Quantum Max Cut on a graph with 9 vertices and 21 edges

On 9 qubits, hᵢⱼ = (1 − SWAPᵢⱼ)/2 projects on a singlet. Bound the top eigenvalue λ of Σ hᵢⱼ over the 21 edges 1–2, 1–4, 1–6, 1–8, 2–3, 2–5, 2–7, 2–9, 3–4, 3–6, 3–8, 4–5, 4–7, 4–9, 5–6, 5–8, 6–7, 6–8, 6–9, 7–8, 8–9.

Bounds are rounded outwards (lower ones down, upper ones up). Percentages come from the printed bounds, and the share of λ that the cut achieves is rounded down.

Any state's score bounds λ from below. A maximum cut, {1,3,5,7,9} | {2,4,6,8}, misses 6–8, and scores 20/2 as a product state. Singlets on the matching 2–9, 3–8, 4–7, 5–6 leave 1/4 on the other edges, and score 4 + 17/4 = 8.25.

From above, a star of d edges has Σh ≤ (d+1)/2, so the positive parts of 2⟨h⟩ − 1 form a fractional matching. Its dual, yᵢ + yⱼ ≥ 1 with y = 1 on {2,4,6,8} (0 elsewhere), gives λ ≤ (21 + 4)/2 = 12.5.

Squares of Hermitian operators are nonnegative, and expand by h² = h and {hᵢⱼ, hᵢₖ} = (hᵢⱼ + hᵢₖ − hⱼₖ)/2. Images are under the 480 symmetries generated by (7 9), (5 7), (3 5), (2 4), (6 8) and (1 3).
  (3 − (h₁₂ + h₂₃ + h₂₅ + h₂₇ + h₂₉))² = 9 − 3(h₁₂ + h₂₃ + h₂₅ + h₂₇ + h₂₉) − 0.5(h₁₃ + h₁₅ + h₁₇ + h₁₉ + h₃₅ + h₃₇ + h₃₉ + h₅₇ + h₅₉ + h₇₉), weight 1, 2 images
  (3 − (h₁₆ + h₃₆ + h₅₆ + h₆₇ + h₆₉) − 2h₆₈)² ≤ 9 − 2(h₁₆ + h₃₆ + h₅₆ + h₆₇ + h₆₉) − 3h₆₈ − (h₁₈ + h₃₈ + h₅₈ + h₇₈ + h₈₉) (non-edges dropped), weight 1, 2 images
The weighted sum is ≥ 0, with constant 2×9 + 2×9 = 36. Dropping non-edges, each coefficient of −h should reach 3:
  10 edges like 1–2: 3
  10 edges like 1–6: 2 + 1 = 3
  6–8: 2×3 = 6
So λ ≤ 36/3 = 12.

An eigenstate of total spin 1/2 attains this, so λ = 12 exactly, and the stars are 4.2% off. At level k of a hierarchy, a semidefinite program finds the best sum of squares of degree-k polynomials in Paulis or swaps:
  Pauli level 1 (6 moments): λ ≤ 19.5001, 63% off
  swap level 1 (21 moments): λ ≤ 12.00001, <0.001% off

Total spin 9/2 scores 0. For each lower total spin S, the top eigenvalue, and its bound from swap level 1 with ⟨hS²⟩ = S(S+1)⟨h⟩ imposed:
  S = 7/2, irrep [8,1], dimension 9 − 1 = 8: 4.5; bound 4.501
  S = 5/2, irrep [7,2], dimension 36 − 9 = 27: 8; bound 8.001
  S = 3/2, irrep [6,3], dimension 84 − 36 = 48: 10.5; bound 10.501
  S = 1/2, irrep [5,4], dimension 126 − 84 = 42: 12; bound 12.001
Only S = 1/2 has a bound reaching λ.

By the printed squares alone, the cut achieves 10/12 ≥ 83.3% of λ.